Barta and Temple with polynomials for a Coulomb-plus-linear potential in a box

(a) A particle in the interval 0 < x < 1, with ψ = 0 on the boundary, has H = −d²/dx² + V with V = 1/x − 12x (ħ²/2m = 1). E₀ is its lowest energy. Enclose E₀.
(b) As in (a), with V = 3/x − 12x.
(c) As in (a), with V = 4/x − 12x.

Bounds are rounded outwards (lower ones down, upper ones up), the second level without V is rounded down, and energy variances are rounded up. Gaps and percentages come from the rounded numbers as printed.

(a) Writing ψ = xf(x) makes f a radial function in 3 dimensions, with ∇²f = f″ + 2f′/x and weight x².

If f > 0 inside, Barta's inequality gives E₀ ≥ inf U, where U = Hf/f.

For f = (1 − x)(1 + x) = 1 − x², Hf = 1/x + 6 − 13x + 12x³, and
  x(1 − x)(1 + x)(U − 7/2) = 1 + 5x/2 − 13x² + 7x³/2 + 12x⁴ = x(x − 7/12)²(35/2 + 12x) + (10/3)(x − 1/2)² + (1/6 − 35x/288) ≥ 0
so E₀ ≥ 7/2 = 3.5.

For f = (1 − x)(1 + 3x/2 − x²/2) = 1 + x/2 − 2x² + x³/2, Hf = 25/2 − 20x − 11x²/2 + 24x³ − 6x⁴, and
  (1 − x)(2 + 3x − x²)(U − 4) = 17 − 44x + 5x² + 44x³ − 12x⁴ = (x − 1/2)²[x(32 − 12x) + 4] + 36(x − 2/3)² ≥ 0
so E₀ ≥ 4.

Without V the second level of this sector is 4π² > 39. As
  x(V + 11) = 1 + 11x − 12x² = (1 − x)(1 + 12x) ≥ 0
H's second level is E₁ ≥ 39 − 11 = 28 = ρ. If E₁ ≥ ρ, then (H − E₀)(H − ρ) ≥ 0, so a state of mean energy η < ρ and variance σ² gives Temple's bounds η − σ²/(ρ − η) ≤ E₀ ≤ η.

For f = 1 + 2x − 5x² + 2x³, (H − 6)f = −3/x + 26 − 53x + 8x² + 48x³ − 24x⁴. Averaging over the normalized measure, ⟨xⁿ⟩ = 3/(n + 3). Then
  ‖f‖² = ⟨1 + 4x − 6x² − 16x³ + 33x⁴ − 20x⁵ + 4x⁶⟩ = 1 + 3 − 18/5 − 8 + 99/7 − 15/2 + 4/3 = 79/210
  (f, (H − 6)f) = ⟨−3/x + 20 + 14x − 234x² + 381x³ − 74x⁴ − 272x⁵ + 216x⁶ − 48x⁷⟩ = −9/2 + 20 + 21/2 − 702/5 + 381/2 − 222/7 − 102 + 72 − 72/5 = −1/70
  ‖(H − 6)f‖² = ⟨9/x² − 156/x + 994 − 2804x + 2937x² + 1792x³ − 6272x⁴ + 3312x⁵ + 1920x⁶ − 2304x⁷ + 576x⁸⟩ = 27 − 234 + 994 − 2103 + 8811/5 + 896 − 2688 + 1242 + 640 − 3456/5 + 1728/11 = 23/11
so η = 6 + (−1/70)/(79/210) = 471/79 and σ² = (23/11)/(79/210) − (3/79)² < 5.56. Thus E₀ ≥ 471/79 − 5.56/(28 − 471/79) > 5.709.

So 5.709 ≤ E₀ ≤ 5.963, a gap of 2.5% of the kinetic energy (10.2). Numerically (uncertified) E₀ ≈ 5.9433. On the same scale the lower bounds 3.500, 4.000 and 5.709 miss it by 24%, 19% and 2.3%, and the upper by 0.19%.

(b) For f = (1 − x)(1 + 2x) = 1 + x − 2x², Hf = 1/x + 15 − 18x − 12x² + 24x³, and
  x(1 − x)(1 + 2x)(U − 15/2) = 1 + 15x/2 − 51x²/2 + 3x³ + 24x⁴ = (x − 7/12)²(5/2 + 31x + 24x²) + (43/288 − 19x/144) ≥ 0
so E₀ ≥ 15/2 = 7.5.

As
  x(V + 9) = 3 + 9x − 12x² = (1 − x)(3 + 12x) ≥ 0
H's second level is E₁ ≥ 39 − 9 = 30 = ρ.

For f = 1 + 2x − 5x² + 2x³, (H − 10)f = −1/x + 26 − 71x + 32x² + 40x³ − 24x⁴. Averaging over the normalized measure, ⟨xⁿ⟩ = 3/(n + 3). Then
  ‖f‖² = ⟨1 + 4x − 6x² − 16x³ + 33x⁴ − 20x⁵ + 4x⁶⟩ = 1 + 3 − 18/5 − 8 + 99/7 − 15/2 + 4/3 = 79/210
  (f, (H − 10)f) = ⟨−1/x + 24 − 14x − 242x² + 511x³ − 246x⁴ − 184x⁵ + 200x⁶ − 48x⁷⟩ = −3/2 + 24 − 21/2 − 726/5 + 511/2 − 738/7 − 69 + 200/3 − 72/5 = 29/210
  ‖(H − 10)f‖² = ⟨1/x² − 52/x + 818 − 3756x + 6625x² − 2416x³ − 5904x⁴ + 5968x⁵ + 64x⁶ − 1920x⁷ + 576x⁸⟩ = 3 − 78 + 818 − 2817 + 3975 − 1208 − 17712/7 + 2238 + 64/3 − 576 + 1728/11 = 725/231
so η = 10 + (29/210)/(79/210) = 819/79 and σ² = (725/231)/(79/210) − (29/79)² < 8.21. Thus E₀ ≥ 819/79 − 8.21/(30 − 819/79) > 9.94.

So 9.94 ≤ E₀ ≤ 10.37, a gap of 4.0% of the kinetic energy (10.7). Numerically (uncertified) E₀ ≈ 10.187. On the same scale the lower bounds 7.50 and 9.94 miss it by 25% and 2.3%, and the upper by 1.7%.

(c) For f = (1 − x)(1 + 3x) = 1 + 2x − 3x², Hf = 26 − 24x − 24x² + 36x³, and
  (1 − x)(1 + 3x)(U − 19/2) = 33/2 − 43x + 9x²/2 + 36x³ = (x − 7/12)²(263/6 + 36x) + (8/3)(x − 37/48)² ≥ 0
so E₀ ≥ 19/2 = 9.5.

As
  x(V + 8) = 4 + 8x − 12x² = (1 − x)(4 + 12x) ≥ 0
H's second level is E₁ ≥ 39 − 8 = 31 = ρ.

For f = 1 + 3x − 6x² + 2x³, (H − 12)f = −2/x + 36 − 96x + 44x² + 48x³ − 24x⁴. Averaging over the normalized measure, ⟨xⁿ⟩ = 3/(n + 3). Then
  ‖f‖² = ⟨1 + 6x − 3x² − 32x³ + 48x⁴ − 24x⁵ + 4x⁶⟩ = 1 + 9/2 − 9/5 − 16 + 144/7 − 9 + 4/3 = 127/210
  (f, (H − 12)f) = ⟨−2/x + 30 + 24x − 464x² + 828x³ − 336x⁴ − 272x⁵ + 240x⁶ − 48x⁷⟩ = −3 + 30 + 18 − 1392/5 + 414 − 144 − 102 + 80 − 72/5 = 1/5
  ‖(H − 12)f‖² = ⟨4/x² − 144/x + 1680 − 7088x + 12192x² − 4896x³ − 9008x⁴ + 8832x⁵ + 192x⁶ − 2304x⁷ + 576x⁸⟩ = 12 − 216 + 1680 − 5316 + 36576/5 − 2448 − 27024/7 + 3312 + 64 − 3456/5 + 1728/11 = 656/77
so η = 12 + (1/5)/(127/210) = 1566/127 and σ² = (656/77)/(127/210) − (42/127)² < 14. Thus E₀ ≥ 1566/127 − 14/(31 − 1566/127) > 11.58.

So 11.58 ≤ E₀ ≤ 12.34, a gap of 6.9% of the kinetic energy (11.0). Numerically (uncertified) E₀ ≈ 12.220. On the same scale the lower bounds 9.50 and 11.58 miss it by 25% and 5.8%, and the upper by 1.1%.